Delsarte–Yudin bounds for 22 particles on the sphere S³ with the dome-shaped repulsion max(0, 1 − (r/1.4)²)²

N = 22 classical particles lie on the unit sphere in ℝ⁴, and r is the chord between two. The energy E sums max(0, 1 − (r/1.4)²)² over all 231 pairs, and E₀ is its minimum. Particles may coincide.

Bounds are rounded outwards (lower ones down, upper ones up). Gaps and the slack on the trial come from the printed bounds, and shares of the slack are rounded so that they add up.

Write max(0, 1 − (r/1.4)²)² as f(t), with t = x·y = 1 − r²/2. The zonal polynomials of S³ are P₁ = t, P₂ = (4t² − 1)/3, P₃ = 2t³ − t, P₄ = (16t⁴ − 12t² + 1)/5, P₅ = (16t⁵ − 16t³ + 3t)/3, … By the addition theorem, each structure factor S_k = 1 + (1/11) Σ_pairs P_k(t) is a sum of squares. For h = Σ c_k P_k,
E = 242 c₀ − 11 h(1) + Σ_pairs (f − h) + 11 Σ_(k≥1) c_k S_k,
so E₀ ≥ 242 c₀ − 11 h(1) if h ≤ f and c₁, c₂, … ≥ 0. Numerically f = 0.122 + 0.333 P₁ + 0.375 P₂ + 0.202 P₃ + 0.00630 P₄ − 0.0502 P₅ − 0.00411 P₆ + 0.0242 P₇ + … The negative P₅ term rules out h = f.

Linear programs find h, and interval arithmetic proves h ≤ f. The dual optimum (uncertified) gives a particle w partners at each contact point t, and its first negative S_k shows the least degree worth trying next. Up to degree 1 nothing beats h = 0 noticeably.
degree | t (w) with w ≥ 0.01 | f(t) | lower bound | next S_k ≤ −0.002 (k ≤ 20) | seconds
2 | −1 (4), 0.175 (17) | 0, 0.025 | 4.6 | S₃ = −5.8 | 0.1
3 | −0.668 (6.8), 0.199 (13.2), 1 (0.93) | 0, 0.033, 1 | 15.081 | S₇ = −0.24 | 0.07
7 | −0.683 (6.5), 0.183 (13.5), 1 (1) | 0, 0.028, 1 | 15.097 | – | 0.07

The best of 300 descents puts the particles on 13 sites, to within r = 0.02: 9 sites holding 2 and 4 sites holding 1. Pairs of sites lie at t = −0.719 (×6), −0.713 (×6), −0.688 (×3), −0.596 (×6), −0.507 (×6), 0.090 (×6), 0.098 (×3), 0.116 (×3), 0.117 (×3), 0.189 (×6), 0.205 (×12), 0.209 (×3), 0.340 (×12), 0.641 (×3). Its S_k start 0.00066, 0.013, 0.12, 1.5, 4.8, 1.2, 0.081. Its verified energy gives 15.097 ≤ E₀ ≤ 15.858. Random positions average 28.07, so the correlation energy (the amount that the upper bound saves) is 12.21. Relative to the correlation energy, the gap is 92% at degree 2, 6.4% at 3 and 6.2% at 7.

A short certificate is exactly
h = 0.10769 + 0.3269 P₁ + 0.3687 P₂ + 0.1967 P₃,
with h ≤ f proved on 12 subintervals. It has h(1) = 0.99999 against f(1) = 1, so E₀ ≥ 15.061. Its slack on the trial is 0.797. From unrounded values, the S_k supply 40.2% of that, including S₂ (6.4%) and S₃ (33.5%). The table shares out the rest, assigning the trial's pairs to the nearest local minimum of f − h.
t | P₁, P₂, P₃ | f | h | pairs | share of slack
−0.668 | −0.668, 0.262, 0.072 | 0 | −0.00008 | 78 | 17.4%
0.199 | 0.199, −0.281, −0.183 | 0.03336 | 0.03327 | 141 | 31.9%
1 | 1, 1, 1 | 1.00000 | 0.99999 | 12 | 10.5%

The same h gives E₀ ≥ 0.053845N² − 0.499995N for every N.
N | lower | trial's sites × occupancy | upper
20 | 11.538 | 6×2 + 8×1 | 12.274
21 | 13.245 | 6×2 + 9×1 | 13.962
22 | 15.061 | 9×2 + 4×1 | 15.858
23 | 16.984 | 9×2 + 5×1 | 17.828
24 | 19.014 | 12×2 | 19.750

Must particles come close? If all pairs have r ≥ r₀, h ≤ f is only needed there, and degree 20 gives E ≥ 15.259 for r₀ = 0.2, E ≥ 15.638 for r₀ = 0.3 and E ≥ 16.037 for r₀ = 0.4. The last exceeds the upper bound, so every ground state has a pair with r < 0.4.